Weighted cluster bounds for the Hubbard model on the square lattice with flux π at n = 5/6

Spin-½ electrons move on an infinite two-dimensional lattice with sites A and B in each cell. Each cell's bonds, with the far end's cell offset in brackets, are of two types:
  α: A–B, B–A(1,0), with t = 1
  β: A–A(0,1), with t = 1; B–B(0,1), with t = −1
Each site has four bonds.

  H = −Σ_bonds t T_ij + Σ_sites U d_i,

with T_ij = Σ_σ (c†_iσ c_jσ + h.c.), n_i = n_i↑ + n_i↓ and d_i = n_i↑ n_i↓. Here U = 6. There are n = 5/6 electrons per site, or 5/3 per cell, and e is the ground-state energy per site. How well do clusters of 2 to 8 sites, and stars, bound e from below?

Bounds are rounded outwards (lower ones down, upper ones up), and levels are rounded down unless marked “about”. Unless stated otherwise, gaps and percentages come from the printed numbers.

Single bonds. Sharing each site's terms equally among its bonds writes H − μ Σ n_i, with μ = −1.5, as a sum of two-site operators h.
  α, 2 per cell: h = −T_12 + 1.5(d_1 + d_2) + 0.375(n_1 + n_2). Its covalent and even ionic singlets form [[0.75, −2], [−2, 2.25]]. With N = 0 to 4 electrons the lowest levels are 0, −0.625, 1.5 − 0.25√73 ≥ −0.6361, 1.625 and 4.5.
  β, 2 per cell: the same h as α.
A cell has ⟨Σ n_i⟩ = 5/3, so e ≥ [2 × (−0.6361) + 2 × (−0.6361) − 1.5 × 5/3]/2 = −2.5222.

Stars. Give each site its own terms, with μ = 1.5, and half of each of its bonds. Its neighbours then enter through a single orbital 2, with hopping ½√(Σt²).
  Σt² = 4 × 1², so h = −T_12 + 6 d_1 − 1.5 n_1, with lowest levels 0, −2, −2.6195, 0.75 − 0.25√97 ≥ −1.7123 and 3 for N = 0 to 4.
So e ≥ [2 × (−2.6195) + 1.5 × 5/3]/2 = −1.3695.

Upper bounds come from trial states. Uncorrelated sites, filled at random so as to minimize just the on-site terms, have energy 0. A Hartree–Fock state in a tripled cell (local spins up to 0.32, a net spin of 0.02 per site, densities that differ by up to 0.10 on equivalent sites) gives e ≤ −0.8046. Separate strips holding 7/8 of the bonds, in matrix-product states of bond dimension 120, give e ≤ −0.9221. A gap is the distance from a lower bound to −0.9221, relative to the energy 0.9221 gained over the uncorrelated sites.

Anderson's clusters. Averaging a ground state over the lattice's symmetries keeps its energy and gives equivalent terms equal means. All sites are equivalent. Symmetries may change signs of c, so within a type a hopping on a bond of opposite t counts with a minus sign. So if a cluster operator h has the same total coefficient, for each type of term, as one cell of H − μ Σ n_i, then 2e − (5/3)μ = ⟨h⟩, which is at least the lowest level λ of h over all sectors of particle number and Sᶻ. Each bound has its own best μ, and a cluster's means refer to a mixture of the lowest states of h with the right density. The table gives the lower bound on e when each total is shared equally, and when the shares are optimized. Sites are named by position, so B10 is site B of cell (1,0).
row | sites | shape | bonds | largest sector | equal weights | optimized | gap | seconds
(a) | A00 B00 A01 | path | 1α 1β | 9 | −2.0498 | −2.0073 | 118% | <0.1
(b) | A00 B00 A01 B01 | 4-ring | 2α 2β | 36 | −1.6077 | −1.6077 | 74% | <0.1
(c) | A00 B00 B01 A10 | star | 2α 1β | 36 | −1.8518 | −1.6891 | 83% | <0.1
(d) | A00 B00 A01 B01 A02 | 4-ring, one dangling site | 2α 3β | 100 | −1.7325 | −1.5679 | 70% | 0.1
(e) | B00 A01 B01 B02 A11 | star | 2α 2β | 100 | −1.5160 | −1.3442 | 46% | 0.1
(f) | A00 B00 A01 B01 A02 B02 | two 4-rings | 3α 4β | 400 | −1.5237 | −1.4973 | 62% | 0.2
(g) | A00 B00 A01 B01 B02 A11 | 4-ring, two dangling sites | 3α 3β | 400 | −1.5928 | −1.3315 | 44% | 0.7
(h) | A00 B00 A01 B01 A02 B02 A11 | two 4-rings, one dangling site | 4α 4β | 1225 | −1.5071 | −1.3205 | 43% | 1
(i) | A00 B00 A01 B01 A02 B02 A10 A11 | three 4-rings | 5α 5β | 4900 | −1.4436 | −1.3106 | 42% | 22
(j) | B00 A01 B01 A02 B02 B03 A11 A12 | two 4-rings, two dangling sites | 4α 5β | 4900 | −1.4492 | −1.2793 | 39% | 3
With equal weights (d), (f) and (g) each lose to some smaller cluster. Optimized, (e) with 5 sites beats every equal-weight row. At equal size, optimized (e) beats (d), (g) beats (f) and (j) beats (i) despite having fewer bonds.

Number the sites as listed, from 1. Row (a) has bonds α 12, β 13. Its optimized weights, at μ = 1.3, round to
  h = −2 T_12 − 2 T_13 + 6.92 d_1 + 2.54 d_2 + 2.54 d_3 − 1.26 n_1 − 0.67 n_2 − 0.67 n_3.
With 0, 1, 2, … electrons the lowest levels are about 0.00, −3.81, −6.180, −6.183, −4.76, −0.37, 6.80. The proved minimum gives e ≥ [−6.1830 + 1.3 × 5/3]/2 ≥ −2.0082. A separate certificate, not shown, has less rounded coefficients, and its own minimum over all particle numbers gives −2.0073.

Row (e) has bonds α 23 35, β 13 34. Its optimized weights, at μ = 1.42, round to
  h = −2(T_23 + T_35)/2 + 2(T_13 + T_34)/2 + 1.23(d_1 + d_4)/2 + 1.23(d_2 + d_5)/2 + 9.54 d_3 − 0.22(n_1 + n_4)/2 − 0.23(n_2 + n_5)/2 − 2.39 n_3.
The levels are about 0.00, −3.55, −4.96, −5.009, −5.055, −5.054, −4.62, −4.17, −3.72, −1.39, 6.32. The proved minimum gives e ≥ [−5.0552 + 1.42 × 5/3]/2 ≥ −1.3443. A separate certificate with less rounded coefficients gives −1.3442.

Row (g) has bonds α 12 34 46, β 13 24 45. Its optimized weights, at μ = 1.38, round to
  h = −0.05 T_12 − 0.98 T_34 − 0.97 T_46 − 0.05 T_13 + 0.98 T_24 + 0.97 T_45 + 0.13 d_1 + 0.95 d_2 + 0.94 d_3 + 8.59 d_4 + 0.7 d_5 + 0.69 d_6 − 0.01 n_1 − 0.21 n_2 − 0.21 n_3 − 2.11 n_4 − 0.11 n_5 − 0.11 n_6.
The levels are about 0.00, −3.32, −4.75, −4.90, −4.959, −4.965, −4.961, −4.81, −4.29, −3.71, −3.05, −0.59, 6.48. The proved minimum gives e ≥ [−4.9647 + 1.38 × 5/3]/2 ≥ −1.3324. A separate certificate with less rounded coefficients gives −1.3315.

Row (j) has bonds α 23 37 45 58, β 13 24 35 56 78. In its certificate, at μ = 1.34, h is the sum over rows of the coefficient times the average of the operators.
operators | equal share | mean at equal shares (uncertified) | optimized coefficient, rounded
T_ij on β bonds, total −2:
  −T_13, −T_56 | 2/5 | 0.98 | −0.91
  T_24, T_78 | 2/5 | 1.19 | −0.09
  −T_35 | 1/5 | 0.66 | −1
d_i, total 12:
  d_1, d_6 | 1/4 | 0.02 | 0.63
  d_2, d_4, d_7, d_8 | 1/2 | 0.09 | 2.33
  d_3, d_5 | 1/4 | 0.12 | 9.04
n_i, total −2.68:
  n_1, n_6 | 1/4 | 0.75 | −0.11
  n_2, n_4, n_7, n_8 | 1/2 | 0.86 | −0.51
  n_3, n_5 | 1/4 | 0.87 | −2.06
The terms that leave no choice add −2(T_23 + T_37 + T_45 + T_58)/4.
The levels are about 0.00, −2.34, −3.80, −4.27, −4.68, −4.767, −4.792, −4.792, −4.780, −4.52, −4.25, −3.88, −3.45, −2.54, −1.52, 1.99, 6.64. The proved minimum gives e ≥ [−4.7921 + 1.34 × 5/3]/2 ≥ −1.2794. A separate certificate with less rounded coefficients gives −1.2793. Equal weights let ⟨T_24⟩ exceed ⟨−T_35⟩ by 0.53, and the optimum brings both to about 0.82.

Reweighting (j) gains 0.1699, or 32% of its gap at equal weights. By the unrounded bounds of separate runs, reweighting only T_ij gives 28% of that gain, only d_i gives 28% and only n_i gives 6%. Reweighting all but T_ij gives 36%, all but d_i gives 32% and all but n_i gives 72%.

The gap 0.3572 of (j) splits among the terms of H by the difference of their uncertified means (each T as on the first bond of its type):
term | coefficient per site | mean in the bound | in the best trial state | part of the gap
T_ij on α bonds | −1 | 0.88109 | 0.61353 | 0.2676
T_ij on β bonds | −1 | 0.82141 | 0.68272 | 0.1387
d_i | 6 | 0.07054 | 0.06236 | −0.0491

Result: −1.2793 ≤ e ≤ −0.9221, a gap of 39%. The lower bound comes from the separate certificate for row (j). The best mean-field energy found, −0.8046, is too high by 0.1175 to 0.4747.